Freezing one spin at a time: a lower bound for catechol in the Hubbard model

The molecule is C₆H₆O₂, with the SMILES Oc1ccccc1O. Its eight heavy atoms, numbered in that order, have one π orbital each, and the eight bonds are 1–2–…–8 and 2–7. The Hamiltonian is H = −t Σ hᵢⱼ + Σ εᵢnᵢ + U Σ nᵢ↑nᵢ↓, where hᵢⱼ = Σσ (c†ᵢσ cⱼσ + h.c.) hops along a bond. Here t = 1 and U = 1, so energies are in units of t. The site energy εᵢ is −2.5 on oxygens 1 and 8, and 0 elsewhere.

We bound E₀, the lowest energy of this finite lattice model with 10 π electrons, from below using only 8×8 matrices.

Bounds are rounded outwards (lower ones down, upper ones up), unless marked “about”. Gaps and percentages come from the printed numbers.

The Hückel levels are −3.087, −2.794, −1.769, −0.915, −0.696, 1.052, 1.127 and 2.082, so 10 free electrons close a shell below a gap of 1.748. Minimizing the one-body part and the interaction separately gives about −16.52. From above, the best determinant found gives −15.0922 and a Lanczos vector of spin 0 over 3136 determinants gives E₀ ≤ −15.1884, a correlation energy of 0.0962.

Every multiplet has a state with five electrons of each spin. Write H = H↑ + H↓, where H↑ has the up spins' one-body terms and half of the interaction. The down electrons don't move in H↑ (a Falicov–Kimball model), so its minimum is found by freezing them on five atoms, raising those by 0.5, and filling the lowest five levels. H↓ has the same minimum. There are 56 patterns, in 28 symmetry classes, and all were bounded in interval arithmetic in <0.01 s. These are the lowest eight and the highest two. A bond is cut if just one of its ends holds a frozen electron.

frozen on | equivalent patterns | bonds cut | moving electrons there | energy ≥
{2, 3, 4, 5, 7} | 2 | 4 | 2.44 | −8.0177
{2, 3, 4, 6, 7} | 2 | 4 | 2.44 | −8.0137
{2, 3, 4, 5, 6} | 2 | 3 | 2.47 | −8.0003
{1, 2, 4, 6, 7} | 2 | 5 | 2.79 | −7.8184
{1, 2, 3, 5, 7} | 2 | 5 | 2.80 | −7.8151
{1, 2, 4, 5, 7} | 2 | 5 | 2.83 | −7.8094
{1, 2, 4, 5, 6} | 2 | 4 | 2.81 | −7.8049
{1, 2, 3, 4, 6} | 2 | 4 | 2.82 | −7.8010
{1, 3, 4, 6, 8} | 2 | 6 | 3.33 | −7.5541
{1, 3, 4, 5, 8} | 2 | 4 | 3.35 | −7.5517

With {2, 3, 4, 5, 7} frozen, the filled levels are −2.973, −2.757, −1.426, −0.601 and −0.261, and the next is 1.394. Before rounding, the filled levels add up to the table's first energy, so E₀ ≥ 2×(−8.0177) = −16.0354. That closes 36% of the distance from −16.52 to the upper bound and leaves 880% of the correlation energy.

Nothing yet makes the frozen and the moving electrons share one density, as the two spins do at Sᶻ = 0 in any multiplet. Adding Σ wᵢ(nᵢ↑ − nᵢ↓) to H↑ and subtracting it from H↓ leaves H unchanged, and keeps the halves mirror images. A moving electron now pays wᵢ and a frozen one −wᵢ. The table gives mean densities per spin and atom for the pattern above, each rounded on its own, and tuned values of w, with w₁ = 0.

equivalent atoms | frozen | moving | trial state | w
1, 8 | 0 | 0.97 | 0.96 | 0
2, 7 | 1 | 0.47 | 0.50 | −0.23
3, 6 | 1/2 | 0.56 | 0.53 | −0.2
4, 5 | 1 | 0.50 | 0.52 | −0.2

lowest patterns now | bonds cut | filled levels' sum ≥ | Σw over the pattern | energy ≥
{1, 2, 4, 5, 6} | 4 | −8.4488 | −0.83 | −7.6188
{1, 2, 4, 6, 8} | 7 | −8.2485 | −0.63 | −7.6185
{1, 2, 3, 4, 6} | 4 | −8.4450 | −0.83 | −7.6150
{1, 3, 4, 5, 7} | 6 | −8.4436 | −0.83 | −7.6136
{2, 3, 4, 5, 6} | 3 | −8.6427 | −1.03 | −7.6127
{1, 3, 4, 5, 6} | 3 | −8.4125 | −0.8 | −7.6125

So E₀ ≥ 2×(−7.6188) = −15.2376, and the gap shrinks by 94%, to 51% of the correlation energy. For other electron numbers N the same steps give:

U | N | a lowest pattern at w = 0 | bonds cut | E₀ ≥ | with tuned w | E₀ ≤ (determinant)
1 | 8 | {2, 4, 5, 7} | 6 | −16.047 | −14.912 | −14.714
1 | 12 | {2, 3, 4, 5, 6, 7} | 2 | −12.374 | −12.062 | −11.862